Lower bounds from spin-reflection positivity for a C₁₁H₁₁ radical with one square in the Hubbard model

The molecule is C₁₁H₁₁, with the SMILES [CH2]C(=C)C1=CC(C(=C)C=C)=C1. Its 11 carbons, numbered in that order, have one π orbital each, and the 11 bonds are 1–2–3, 4–5–6–7–8, 9–10, 2–4, 4–11, 6–11 and 7–9. The Hamiltonian is H = −t Σ hᵢⱼ + U Σ nᵢ↑nᵢ↓, where hᵢⱼ = Σσ (c†ᵢσ cⱼσ + h.c.) hops along a bond. Here t = 1 and U = 2, so energies are in units of t.

E(M) is the lowest energy of this finite lattice model with 11 π electrons and Sᶻ = M, that is, with total spin at least M. We certify these energies and the spin gap.

Bounds are rounded outwards (lower ones down, upper ones up), unless marked ≈. Differences and percentages come from the printed numbers, and errors marked < are rounded up.

Atoms 1, 3, 4, 6, 8 and 9 form one sublattice, against five in the other, and we start from half the difference, M = 1/2. Exchange particles and holes for the down spins, with a sign on one sublattice. A state becomes a 462×462 matrix W, indexed by the occupations a of six up electrons and b of six down holes. H acts as L(W) = TW + WT + D∘W, where T is the spinless hopping, ∘ multiplies entries, and D(a, b) = 12 − 2a·b. The cross term is minus a Gram matrix.

Replacing a Hermitian W by |W| can't raise that term and changes no other, so some lowest state has W₀ ⪰ 0 (Lieb). If W ≻ 0 and L(W) ⪰ eW, then E(1/2) tr(W₀W) = tr(W₀L(W)) ≥ e tr(W₀W). This matrix form of Barta's bound needs only 462×462 factorizations for 213,444 amplitudes. The Hückel levels are ±2.368, ±1.798, ±1.307, ±0.672 and 0 (three times). W = 1 has L(W) = 2T, so the lowest six give e ≈ 2×(−6.145) = −12.290. The best determinant found gives −7.80198 and a converged Lanczos vector −8.35123. Errors below are measured from the latter, as shares of the correlation energy between the two, 0.54925.

The matrix exp(−βT) is a projected spin-density-wave state, and multiplying its entries by exp(−gD), a Gutzwiller factor, keeps it positive. With tr W² = 1 and δ = 10⁻⁷ added to the diagonal, the largest e and the Rayleigh quotient bracket E(1/2) (a dash is below −100):

β | g = 0 | g = 0.05 | g = 0.1 | g = 0.2 | g = 0.3
0.3 | [−9.9, −5.4] | [−10.0, −5.1] | [−10.2, −4.7] | [−10.5, −4.1] | [−10.7, −3.4]
0.5 | [−9.19, −7.0] | [−9.25, −6.8] | [−9.4, −6.5] | [−9.8, −5.8] | [−10.1, −5.1]
0.7 | [−23, −7.65] | [−9.7, −7.58] | [−8.97, −7.43] | [−9.28, −6.9] | [−9.7, −6.2]
1.5 | [–, −7.79] | [−41, −8.02] | [−16.5, −8.15] | [−8.81, −8.14] | [−9.05, −7.81]
3 | [–, −7.57] | [−57, −7.87] | [−28, −8.09] | [−15.6, −8.25] | [−12.9, −8.05]
10 | [–, −7.49] | [−79, −7.81] | [−57, −8.03] | [−36, −8.22] | [−29, −8.05]

The best lower bound here, at β = 1.5 and g = 0.2, errs by 84%, and the best upper bound, at β = 3 and g = 0.2, by 18%. The latter state's own lower bound is worse than that of W = 1. Lanczos vectors grown from W = 1 needn't be positive, so δ is tuned for their lower bounds.

steps | least eigenvalue of W | δ | E(1/2) ≥ | error | E(1/2) ≤ | error
4 | −0.02 | 0.03 | −9.42 | 195% | −7.091 | 229%
8 | −0.006 | 0.03 | −9.07 | 131% | −8.203 | 27%
12 | −0.002 | 0.03 | −9.72 | 249% | −8.328 | 4.2%
16 | −6×10⁻⁴ | 0.01 | −9.52 | 213% | −8.340 | 2.0%
24 | −5×10⁻⁴ | 0.003 | −9.63 | 233% | −8.3487 | 0.46%
32 | −10⁻⁴ | 0.001 | −9.10 | 136% | −8.35071 | 0.095%
48 | 5×10⁻⁸ | 3×10⁻⁵ | −8.377 | 4.7% | −8.35123 | <0.002%

After 104 Lanczos steps, W's eigenvalues begin 0.739, 0.469, 0.262, 0.183 and 0.136. With δ = 10⁻⁹ it proves −8.35124 ≤ E(1/2) ≤ −8.35123, in 3.0 s. Other sectors go the same way.

M | size of W | free electrons | E(M) ≥ | E(M) ≤ | E(M) − E(M − 1)
1/2 | 462 | −12.290 | −8.3513 | −8.3512 | –
3/2 | 330 | −12.290 | −8.2586 | −8.2585 | [0.0926, 0.0928]
5/2 | 165 | −10.946 | −7.4172 | −7.4171 | [0.8413, 0.8415]
7/2 | 55 | −8.332 | −5.6598 | −5.6597 | [1.7573, 1.7575]
9/2 | 11 | −4.736 | −3.2243 | −3.2242 | [2.4354, 2.4356]
11/2 | 1 | 0.000 | 0.0000 | 0.0000 | [3.2242, 3.2243]

So the ground state is a doublet, and the lowest state of higher spin is 0.0926 to 0.0928 above it, against 0.000 for free electrons.